An exciton in one subband of a thick well

The attraction v is the mean of 1/√(r² + z²) over a Gaussian separation z with standard deviation w = 0.1. In excitonic units the relative motion in the continuum plane has H = −½∇² + V, with V = −v. Enclose E, the lowest level with angular momentum m = 0.

Bounds are rounded outwards (lower ones down, upper ones up), and coefficients so as to lower each tangent and raise the parabola. Gaps and percentages come from the printed numbers.

Near 0, v ≈ 7.979 ln(0.2119/r), and far out v ≈ 1/r − 0.005/r³. Since V ≥ −1/r, the Coulomb level with no nodes, n = 1/2, gives E ≥ −1²/(2·0.5²) = −2. V is convex in 1/r, so it lies above its tangent at r = 0.29, −0.278 − 0.8711/r. Hence E ≥ −0.278 − 0.8711²/(2·0.5²) ≥ −1.796. V is concave in r², so it lies below the parabola −1.487 + 0.4928r² that touches at r = 1. Its frequency is ω = √0.9856, so E ≤ −1.487 + ω ≤ −0.494.

The positive function ψ = (r + 0.07)^(0.112) exp(−1.695r) has
  Hψ/ψ = V − 1.4365125 + 0.0475/r + 0.98984/(r + 0.07) + 0.049728/(r + 0.07)².
Interval arithmetic shows that this exceeds −1.45 everywhere, so by Barta's theorem E does too.
Some values, each from the unrounded v:
r | r·v | V | tangent | parabola | Hψ/ψ
0.02 | 0.380 | −19.0 | −43.8 | −1.49 | −0.948
0.07 | 0.703 | −10.0 | −12.7 | −1.48 | −1.20
0.2 | 0.913 | −4.57 | −4.63 | −1.47 | −1.42
0.3 | 0.954 | −3.18 | −3.18 | −1.44 | −1.42
0.5 | 0.982 | −1.96 | −2.02 | −1.36 | −1.42
0.7 | 0.990 | −1.41 | −1.52 | −1.25 | −1.41
1 | 0.995 | −0.995 | −1.15 | −0.994 | −1.42
2 | 0.999 | −0.499 | −0.714 | 0.484 | −1.42
3 | 0.999 | −0.333 | −0.568 | 2.95 | −1.43

Temple's E ≥ ⟨H⟩ − variance/(ρ − ⟨H⟩) needs a floor ρ under all but one level of m = 0. The tangent at r = 2.2, with n = 3/2, gives −0.001 − 0.997²/(2·1.5²) ≥ −0.2219. That is used as ρ. The trial φ = (1 + 2.8r)exp(−2.8r) has Hφ = (7.84 − 10.976r)exp(−2.8r) + Vφ, so ⟨H⟩ ≈ 1.307 − 2.665 = −1.358, the first term being kinetic, with variance 1.02. Subtracting 1.02/1.14 gives E ≥ −2.26.

Lehmann's and Ritz's bounds from (1 + αr)exp(−αr), with a geometric sequence of α chosen afresh in each row. The moments (uncertified) are Ritz's, and the variance is that of the mixture with the highest Temple bound. Gaps are relative to the binding at the best upper bound.
functions | first α | ratio | ⟨r⟩ | ⟨v⟩ | variance | lower | upper | gap/binding | seconds, given the α
1 | 2.8 | – | 0.556 | 2.66 | 1.0 | −2.26 | −1.35 | 0.65 | 0.03
2 | 2.3 | 3 | 0.629 | 2.51 | 0.15 | −1.53 | −1.40 | 0.093 | 0.02
3 | 2.3 | 3 | 0.631 | 2.50 | 0.023 | −1.423 | −1.403 | 0.014 | 0.02
5 | 2 | 2 | 0.651 | 2.47 | 0.0066 | −1.4107 | −1.4052 | 0.0039 | 0.03
8 | 2 | 2 | 0.651 | 2.47 | 2.9e-4 | −1.40545 | −1.40522 | 1.6e-4 | 0.04
12 | 0.5 | 2 | 0.651 | 2.47 | 2.6e-4 | −1.405322 | −1.405233 | 6.3e-5 | 0.07
17 | 1 | 1.5 | 0.651 | 2.47 | 1.4e-5 | −1.4052618 | −1.4052535 | 5.9e-6 | 0.08

So −1.4052618 ≤ E ≤ −1.4052535. Half of the variance comes from r < 0.037 with one function, and from r < 0.0010 with 17. Relative to the binding energy, the earlier lower bounds fall short of the best upper one by 42% (Coulomb), 28% (tangent) and 3.2% (Barta).

Varying w:
w | tangent | parabola | lower | upper
0.035 | −1.965 | −0.498 | −1.7007 | −1.7006
0.07 | −1.881 | −0.496 | −1.5196 | −1.5194
0.1 | −1.796 | −0.494 | −1.4053 | −1.4052
0.14 | −1.687 | −0.489 | −1.2872 | −1.2871
0.28 | −1.379 | −0.469 | −1.0260 | −1.0258